# Superexchange as a rigorous lower bound: one C–H σ bond and one unpaired electron of the radical [CH2]SN with its C–H4 and C–H5 bonds stretched to 1.60 Å

The radical CH₄NS (SMILES [CH2]SN), with its C–H4 and C–H5 bonds stretched from 1.07 to 1.60 Å. We keep 3 electrons in 3 atom-centred combinations of ROHF/cc-pVDZ orbitals of the doublet, and freeze the other 30. They are 1 = sp(C→H4), 2 = s(H4), 3 = p(C). Only the Coulomb integrals (pp|qq) and the larger exchange integrals (pq|pq) are kept, and the mean field of the others is included in h.

H = Σ h_pq E_pq + ½ Σ (pq|rs) (E_pq E_rs − δ_qr E_ps), where E_pq = a†_p↑ a_q↑ + a†_p↓ a_q↓. It is defined by these rounded integrals, in units of 10 millihartree, with h_pq = h_qp and (pq|rs) = (qp|rs) = (rs|pq). Any others are zero.
h11 = −138, h22 = −112, h33 = −111, h12 = −19, h13 = −2
(11|11) = 71, (11|22) = 38, (11|33) = 50, (22|22) = 69, (22|33) = 28, (33|33) = 50
(13|13) = 4

Proved bounds are rounded outwards, and the gaps between them come from the printed numbers. Means, estimates and other approximate numbers below are rounded one at a time, so a list of them can miss its exact total in the last digit, and one that shows as zero may just be small. The bounds and gains that are used to compare choices come from unrounded coefficients, so a proof with rounded ones can differ from them. Choices that are combined are tuned again together, so their gains do not simply add.

The aim is to bound the lowest energy E of 3 electrons from below, starting from the limit of weak hopping. Write n_p = E_pp, T_pq = E_pq + E_qp and S_p for the spin in orbital p, with numbers in place of subscripts, as in T12.

## Charges, spins and hops

An exchange integral K = (pq|pq) contributes −2K S_p·S_q − ½ K n_p n_q, and also moves a pair between the occupations (n_p, n_q) = (2, 0) and (0, 2) with the amplitude K. Adding K to the energy of each of those two makes that pair hopping a square. Dropping these squares leaves
H ≥ D − 19 T12 − 2 T13 − 8 S1·S3,
where D depends only on the occupations. It is Σ h_pp n_p, plus (pp|pp) for each doubly occupied orbital, plus ((pp|qq) − ½ K) n_p n_q for each p < q, less K where they hold (2, 0) or (0, 2).

Writing the occupations of orbitals 1 to 3 in a row, D is lowest for 111, where it is −247. If the hops t T_pq between two singly occupied orbitals lead to occupations that are higher by Δ and Δ′, second-order perturbation theory lowers their singlet by J ≈ 2t²/Δ + 2t²/Δ′. That is Anderson's superexchange, which is an estimate and not a bound.

| hop | t | rise in D | estimated J |
| --- | --- | --- | --- |
| T12 | −19 | 27 (to 201), 37 (to 021) | 46.25 |
| T13 | −2 | 2 (to 210), 15 (to 012) | 4.53 |

## A trial state

H is small enough to diagonalize numerically, so we use the ground state to choose the total spin and up to six ways to pair the spins. Start from a spin state Φ with the occupations 111, creating the electrons in the order of their orbitals. A bracket [pq] means that the spins of p and q are ↑↓ − ↓↑, and any other lone spin is up. Then mix in the hops, with amplitudes that are tuned between 0 and twice the estimate −t/Δ, and rounded:
Φ = 5[12] − [13]
X = 0.53 E12 + 0.45 E21 + 0.13 E13 + 0.09 E31
ψ = (1 + X + X²/2) Φ
Summing exactly over its determinants gives, for the main couplings and hops,
⟨S1·S2⟩ ≈ −0.51
⟨T12⟩ ≈ 1.81
The hops contribute −34.669 to its energy and the rest of H −238.069, both rounded up, so E ≤ −272.73.

## Completing the square on each hop

When orbitals p and q hold two electrons, T_pq connects only their singlet |s⟩ to |20⟩ and |02⟩, each with the amplitude √2. For any α, α′ > 0 take the vectors x = α|20⟩ + √2 t|s⟩ and y = α′|02⟩ + √2 t|s⟩. The nonnegative operator xx†/α + yy†/α′ is then that part of t T_pq, plus α|20⟩⟨20| + α′|02⟩⟨02| + J|s⟩⟨s|. When they hold one or three electrons, T_pq has the eigenvalues ±1, so t T_pq + |t| ≥ 0. Altogether,
t T_pq ≥ −F(n_p, n_q) − J |s⟩⟨s|, with J = 2t²/α + 2t²/α′,
where F(2, 0) = α, F(0, 2) = α′, F = |t| when n_p + n_q is odd, and F = 0 otherwise. On singly occupied orbitals |s⟩⟨s| = ¼ − S_p·S_q.

A larger α gives a smaller J, but it is taken from the energy of the ionic occupations, which mustn't sink below the rest. So α can be about Δ, less |t| for each other hop that the transfer leaves with an odd number of electrons, plus the spin energy that the transfer destroys. Occupations with two transfers limit the sum of two α, and at a fixed sum, Σ t²/α is least with each α in proportion to |t|. These values were tuned numerically, and each J is rounded up. To allow for rounding, the tuning for a proof keeps 1.5 millihartree to spare on all the occupations but those of Φ.

| hop | Σ of the sizes of the other hops at its ends | α | α′ | J |
| --- | --- | --- | --- | --- |
| T12 | 2 | 51 | 61 | 26 |
| T13 | 19 | 9.3 | 22 | 1.23 |

Now H is at least D − Σ F plus spin terms. These are −J/4 for each hop whose orbitals are both singly occupied, and the Heisenberg model
26 S1·S2 − 6.77 S1·S3

## Bounding the spins

Each S_p·S_q lies between −¾ and ¼, which gives about −21.19. But a spin can't satisfy all its couplings at once, so split the model into clusters and bound each whole. Three spins with the couplings a, b and c have their lowest doublet at −(a + b + c)/4 − ½ √(a² + b² + c² − ab − bc − ca), because adding (a + b + c)/4 leaves an operator whose square is constant on doublets.

- 26 S1·S2 − 6.77 S1·S3 has a, b, c = 26, −6.77, 0, so the lowest doublet is near −19.79 and the state with all spins up near 4.81. It is at least −19.79.

With −J/4 for each hop between lone spins, summed and rounded down, the spin terms in 111 are at least −19.79 − 6.81 = −26.6.

## Checking the occupations

An empty or doubly occupied orbital has no spin, so it drops out of its clusters, and what is left of each is bounded in the same way, rounding down. What remains is a classical problem: to find the lowest total among the 7 ways to occupy the orbitals. The closest contenders are these.

| occupations | D − D(111) | Σ F | spin terms, at least | total |
| --- | --- | --- | --- | --- |
| 111 | 0 | 0 | −26.6 | −26.6 |
| 210 | 2 | 28.3 | 0 | −26.3 |
| 012 | 15 | 41 | 0 | −26 |
| 201 | 27 | 53 | 0 | −26 |
| 021 | 37 | 63 | 0 | −26 |

The other 2 have totals of at least 9. Hence E ≥ −247 − 26.6 = −273.6.

The lower bound is at most 0.87 below the upper bound. Evaluating each nonnegative part in ψ shows where that slack lies.

| part | slack |
| --- | --- |
| the squares for T12 | 0.02 |
| the squares for T13 | 0.57 |
| the squares for pair hopping | 0.01 |
| the bounds on the spin terms | 0.02 |
| occupations whose total isn't the lowest | 0.24 |
| rounding of the total and of the rows above | 0.01 |

## Result

So −273.60 ≤ E ≤ −272.73 is proved for this Hamiltonian. The window is 0.87 wide (about 8.7 millihartree). Diagonalizing in floating point gives E ≈ −272.75, which isn't part of the proof.

# The same method for two Cl–O σ bonds and two lone pairs of dichlorine monoxide with its Cl1–O and O–Cl3 bonds stretched to 2.20 Å

Dichlorine monoxide (Cl₂O, SMILES ClOCl, with its heavy atoms numbered from the left), with its Cl1–O and O–Cl3 bonds stretched from 1.69 to 2.20 Å. It lies in the yz plane. We keep 8 electrons in 6 atom-centred combinations of RHF/6-31G orbitals, and freeze the other 34. They are 1 = p(Cl1), 2 = px(Cl1), 3 = p(Cl1→O), 4 = p(O→Cl1), 5 = p(O→Cl3), 6 = p(Cl3→O). Only the Coulomb integrals (pp|qq) and the larger exchange integrals (pq|pq) are kept, and the mean field of the others is included in h.

H = Σ h_pq E_pq + ½ Σ (pq|rs) (E_pq E_rs − δ_qr E_ps), where E_pq = a†_p↑ a_q↑ + a†_p↓ a_q↓. It is defined by these rounded integrals, in units of 10 millihartree, with h_pq = h_qp and (pq|rs) = (qp|rs) = (rs|pq). Any others are zero.
h11 = −304, h22 = −304, h33 = −315, h44 = −303, h55 = −296, h66 = −188, h15 = −3, h34 = −11, h35 = 1, h36 = −1, h45 = −3, h46 = 1, h56 = −11
(11|11) = 54, (11|22) = 48, (11|33) = 48, (11|44) = 24, (11|55) = 22, (11|66) = 15, (22|22) = 54, (22|33) = 48, (22|44) = 24, (22|55) = 22, (22|66) = 15, (33|33) = 55, (33|44) = 29, (33|55) = 26, (33|66) = 16, (44|44) = 82, (44|55) = 73, (44|66) = 26, (55|55) = 82, (55|66) = 29, (66|66) = 55
(12|12) = 3, (13|13) = 3, (23|23) = 3, (45|45) = 5

The aim is to bound the lowest energy E of 8 electrons from below, starting from the limit of weak hopping.

## Charges, spins and hops

An exchange integral K = (pq|pq) contributes −2K S_p·S_q − ½ K n_p n_q, and also moves a pair between the occupations (n_p, n_q) = (2, 0) and (0, 2) with the amplitude K. Adding K to the energy of each of those two makes that pair hopping a square. Dropping these squares leaves
H ≥ D − 3 T15 − 11 T34 + T35 − T36 − 3 T45 + T46 − 11 T56 − 6 S1·S2 − 6 S1·S3 − 6 S2·S3 − 10 S4·S5,
where D depends only on the occupations. It is Σ h_pp n_p, plus (pp|pp) for each doubly occupied orbital, plus ((pp|qq) − ½ K) n_p n_q for each p < q, less K where they hold (2, 0) or (0, 2).

Writing the occupations of orbitals 1 to 6 in a row, D is lowest for 221111, where it is −1397.5.

| hop | t | rise in D | estimated J |
| --- | --- | --- | --- |
| T15 | −3 | 27 (to 121121) | none |
| T34 | −11 | 49.5 (to 222011), 23.5 (to 220211) | 15.19 |
| T35 | 1 | 53.5 (to 222101), 25.5 (to 220121) | 0.12 |
| T36 | −1 | 38 (to 222110), 34 (to 220112) | 0.11 |
| T45 | −3 | 7.5 (to 221201), 5.5 (to 221021) | 5.67 |
| T46 | 1 | 31.5 (to 221210), 53.5 (to 221012) | 0.10 |
| T56 | −11 | 27.5 (to 221120), 51.5 (to 221102) | 13.50 |

## A trial state

H is small enough to diagonalize numerically, so we use the ground state to choose the total spin and up to six ways to pair the spins. Start from a spin state Φ with the occupations 221111, creating the electrons in the order of their orbitals. A bracket [pq] means that the spins of p and q are ↑↓ − ↓↑. Then mix in the hops, with amplitudes that are tuned between 0 and twice the estimate −t/Δ, and rounded:
Φ = 10[34][56] + 3[35][46]
X = 0.09 E51 + 0.23 E34 + 0.3 E43 − 0.02 E35 − 0.02 E53 + 0.1 E45 + 0.11 E54 − 0.02 E46 − 0.02 E64 + 0.32 E56 + 0.21 E65
ψ = (1 + X + X²/2) Φ
Summing exactly over its determinants gives, for the main couplings and hops,
⟨S3·S4⟩ ≈ −0.61, ⟨S4·S5⟩ ≈ 0.09, ⟨S5·S6⟩ ≈ −0.60
⟨T15⟩ ≈ 0.13, ⟨T34⟩ ≈ 1.42, ⟨T45⟩ ≈ 0.08, ⟨T56⟩ ≈ 1.41
The hops contribute −31.752 to its energy and the rest of H −1386.689, both rounded up, so E ≤ −1418.44.

## Completing the square on each hop

These values were tuned numerically, and each J is rounded up.

| hop | Σ of the sizes of the other hops at its ends | α | α′ | J |
| --- | --- | --- | --- | --- |
| T15 | 15 | 2.3 | 35 | 8.35 |
| T34 | 6 | 21 | 32 | 19.09 |
| T35 | 29 | 25 | 24 | 0.17 |
| T36 | 24 | 8.5 | 1.4 | 1.67 |
| T45 | 27 | 4.4 | 2.9 | 10.3 |
| T46 | 26 | 25 | 21 | 0.18 |
| T56 | 9 | 40 | 31 | 13.86 |

A hop that has an odd number of electrons in 221111 itself would lose a whole |t| there. But its two values of F need only have a product of at least t², so move most of the cost to the other side:
T15: F(1, 2) = 3.9 and F(2, 1) = 2.31

Now H is at least D − Σ F plus spin terms. These are −J/4 for each hop whose orbitals are both singly occupied, and the Heisenberg model
−6 S1·S2 − 6 S1·S3 + 8.35 S1·S5 − 6 S2·S3 + 19.09 S3·S4 + 0.17 S3·S5 + 1.67 S3·S6 + 0.3 S4·S5 + 0.18 S4·S6 + 13.86 S5·S6

## Bounding the spins

In 221111 only orbitals 3, 4, 5 and 6 have spins, so concentrate on the couplings among those, and bound each of the others by itself. Each S_p·S_q lies between −¾ and ¼, which gives about −26.45. But a spin can't satisfy all its couplings at once, so split the model into clusters and bound each whole. The formula for three spins also gives the lowest singlet of four spins, with a, b, c = J12 + J34, J13 + J24, J14 + J23 in terms of their couplings. Every level of four spins that isn't a singlet appears among the four states with one spin down.

- 19.09 S3·S4 + 0.17 S3·S5 + 1.67 S3·S6 + 0.3 S4·S5 + 0.18 S4·S6 + 13.86 S5·S6 has a, b, c = 32.95, 0.35, 1.97, so the lowest singlet is near −24.73, the lowest state with one spin down near −10.90 and the state with all spins up near 8.82. It is at least −24.73.

With −J/4 for each hop between lone spins, summed and rounded down, the spin terms in 221111 are at least −24.73 − 11.32 = −36.05.

## Checking the occupations

What remains is a classical problem: to find the lowest total among the 90 ways to occupy the orbitals. The closest contenders are these.

| occupations | D − D(221111) | Σ F | spin terms, at least | total |
| --- | --- | --- | --- | --- |
| 221111 | 0 | 2.31 | −36.05 | −38.36 |
| 122111 | 0 | 13 | −24.85 | −37.85 |
| 122021 | 4.5 | 40.8 | 0 | −36.3 |
| 212201 | 8.5 | 44.7 | 0 | −36.2 |
| 122201 | 8.5 | 45.4 | 0 | −36.9 |
| 221120 | 27.5 | 46 | −19.1 | −37.6 |
| 122120 | 30.5 | 67.4 | 0 | −36.9 |
| 220202 | 35.5 | 71.1 | 0 | −35.6 |
| 022022 | 44.5 | 79.9 | 0 | −35.4 |
| 220220 | 85.5 | 121 | 0 | −35.5 |

The other 80 have totals of at least −34.9. Hence E ≥ −1397.5 − 38.36 = −1435.86.

The lower bound is at most 17.42 below the upper bound.

| part | slack |
| --- | --- |
| the squares for T15 | 1.66 |
| the squares for T34 | 4.44 |
| the squares for T45 | 1.44 |
| the squares for T56 | 1.80 |
| the squares for the weaker hops | 2.05 |
| the squares for pair hopping | 0.69 |
| the bounds on the spin terms | 0.86 |
| occupations whose total isn't the lowest | 4.47 |
| rounding of the total and of the rows above | 0.01 |

## Letting α depend on the other orbitals

A transfer can cost much less once other electrons have moved, and a single α has to respect the cheapest case. The least rise in D for each of the main hops between lone spins, first from 221111 and then from any occupations with one electron at each of its ends, is: T34, 23.5 and −58; T35, 25.5 and −58; T36, 34 and −28; T45, 5.5 and −0.5; T46, 31.5 and −2; T56, 27.5 and −12.

The other orbitals' occupations commute with T_pq, so its squares may depend on them. When they differ from those in 221111, use other values β and β′ in place of α and α′. The singlet then costs 2t²/β + 2t²/β′, and any excess over J, rounded up, becomes F(1, 1).

With everything optimized again and nothing rounded, the bound would be about −1434.83 without any β. From there, using β for one hop would gain (computed, not proved): T34, 4.18; T35, 0.01; T36, 0.35; T45, 0.22; T46, 0.01; T56, 2.19. Doing it for all of these would gain 5.52. A hop can help with others though not alone, so start from all of them, and leave out each in turn, smallest gain first, if nine tenths of that total remains. Do it for T34 and T56.

| hop | α | α′ | J | β, β′ and F(1, 1) |
| --- | --- | --- | --- | --- |
| T15 | 7.3 | 38 | 2.94 | none |
| T34 | 50 | 32 | 12.41 | 16, 24, 12.8 |
| T35 | 6 | 6 | 0.67 | none |
| T36 | 1.5 | 1 | 3.34 | none |
| T45 | 4.7 | 3.9 | 8.45 | none |
| T46 | 33 | 17 | 0.18 | none |
| T56 | 28 | 45 | 14.03 | 42, 29, 0.08 |

T15: F(1, 2) = 3 and F(2, 1) = 3

The clusters become
- 12.41 S3·S4 + 0.67 S3·S5 + 3.34 S3·S6 − 1.55 S4·S5 + 0.18 S4·S6 + 14.03 S5·S6 has a, b, c = 26.44, 0.85, 1.79, so the lowest singlet is near −19.84, the lowest state with one spin down near −7.72 and the state with all spins up near 7.27. It is at least −19.84.

With −J/4 for each hop between lone spins, summed and rounded down, the spin terms in 221111 are at least −19.84 − 9.77 = −29.61.

| occupations | D − D(221111) | Σ F | spin terms, at least | total |
| --- | --- | --- | --- | --- |
| 221111 | 0 | 3 | −29.61 | −32.61 |
| 122111 | 0 | 13.08 | −19.18 | −32.26 |
| 212111 | 0 | 16.08 | −16.24 | −32.32 |
| 122021 | 4.5 | 35.9 | 0 | −31.4 |
| 221201 | 7.5 | 36 | −3.35 | −31.85 |
| 220211 | 23.5 | 41.08 | −14.04 | −31.62 |
| 221120 | 27.5 | 46.8 | −12.42 | −31.72 |
| 221210 | 31.5 | 62 | −0.68 | −31.18 |
| 022121 | 32.5 | 64 | −0.19 | −31.69 |
| 221102 | 51.5 | 71.1 | −12.42 | −32.02 |

The other 80 have totals of at least −31. Hence E ≥ −1397.5 − 32.61 = −1430.11.

The lower bound is at most 11.67 below the upper bound.

| part | slack |
| --- | --- |
| the squares for T15 | 2.48 |
| the squares for T34 | 1.67 |
| the squares for T45 | 1.30 |
| the squares for T56 | 1.46 |
| the squares for the weaker hops | 2.00 |
| the squares for pair hopping | 0.69 |
| the bounds on the spin terms | 0.64 |
| occupations whose total isn't the lowest | 1.42 |
| rounding of the total and of the rows above | 0.01 |

## Result

So −1430.11 ≤ E ≤ −1418.44 is proved for this Hamiltonian. The window is 11.67 wide (about 117 millihartree). Diagonalizing in floating point gives E ≈ −1419.25, which isn't part of the proof.